Matching powers in a factorization for a three-term power-law potential in four dimensions

(a) A particle in four dimensions has H = −∇² + V with V = 4r² + 6r − 9/(2r) (ħ²/2m = 1). E₀ is its lowest energy. Choose the factorization so as to cancel as much of V as possible. Does it give E₀ exactly?
(b) A particle in four dimensions has H = −∇² + V with V = 4r² + 6r − 21/(2r) (ħ²/2m = 1). E₀ is its lowest energy with angular momentum ℓ = 2. The rest is as in (a).

Bounds are rounded outwards (lower ones down, upper ones up). Percentages come from the rounded numbers as printed.

(a) The ground state has no node, so work among radial states. Here ∇²ψ = ψ″ + 3ψ′/r, with weight r³.

For real W(r), integrating ‖ψ′ + Wψ‖² by parts gives H = A†A + U, with A = d/dr + W and U = V + div W − W², where div W = W′ + 3W/r (it is enough to treat ψ that vanish near r = 0). As A†A ≥ 0, E₀ ≥ inf U, and a number lies under U if the difference can be written with no negative term. Take W = ar + b, and cancel the coefficients in U of
  r²: 4 − a² = 0, take a = 2
  r: 6 − 2ab = 6 − 4b = 0, so b = 3/2

With W = 2r + 3/2,
  div W = 8 + 9/(2r) and W² = 4r² + 6r + 9/4
  U = 23/4
is constant. A annihilates χ = exp(−∫W), and χ = e^(−r² − 3r/2) has finite energy. So E₀ = 23/4 exactly.

For comparison: take ψ = (1 + 4r)φ with φ = e^(−4r), so that ψ′/φ = −16r. Averaging over the normalized φ², ⟨rⁿ⁺¹⟩/⟨rⁿ⟩ = (n + 4)/8, so ⟨1/r⟩ = 8/3, ⟨r⟩ = 1/2, ⟨r²⟩ = 5/16, ⟨r³⟩ = 15/64 and ⟨r⁴⟩ = 105/512. Then
  norm = ⟨16r² + 8r + 1⟩ = 5 + 4 + 1 = 10
  kinetic = ⟨256r²⟩ = 80
  potential = ⟨64r⁴ + 128r³ + 52r² − 66r − 36 − 9/(2r)⟩ = 105/8 + 30 + 65/4 − 33 − 36 − 12 = −173/8
and E₀ ≤ (80 − 173/8)/10 = 467/80 < 5.838. That is too high by 1.1% of the kinetic energy (8.22).

(b) Writing ψ = r²Yf(r), with Y a spherical harmonic, makes f a radial function in 8 dimensions, with ∇²f = f″ + 7f′/r and weight r⁷.

For real W(r), integrating ‖f′ + Wf‖² by parts gives H = A†A + U, with A = d/dr + W and U = V + div W − W², where div W = W′ + 7W/r (it is enough to treat f that vanish near r = 0). Take W = ar + b, and cancel the coefficients in U of
  r²: 4 − a² = 0, take a = 2
  r: 6 − 2ab = 6 − 4b = 0, so b = 3/2

With W = 2r + 3/2,
  div W = 16 + 21/(2r) and W² = 4r² + 6r + 9/4
  U = 55/4
is constant. A annihilates χ = exp(−∫W), and χ = e^(−r² − 3r/2) has finite energy. So E₀ = 55/4 exactly.

For comparison: the state f = e^(−a²r²/2) has ⟨rⁿ⁺²⟩/⟨rⁿ⟩ = (n + 8)/(2a²) and ⟨r⟩ = 35√π/(32a), and kinetic energy 4a². So ⟨H⟩ = 4a² + 16/a² + 105√π/(16a) − 105√π·a/32, which has a minimum near a = 1.82, and a = 7/4 gives E₀ ≤ 49/4 + 256/49 + 15√π/4 − 735√π/128 < 13.944. That is too high by 1.4% of the kinetic energy (13.4).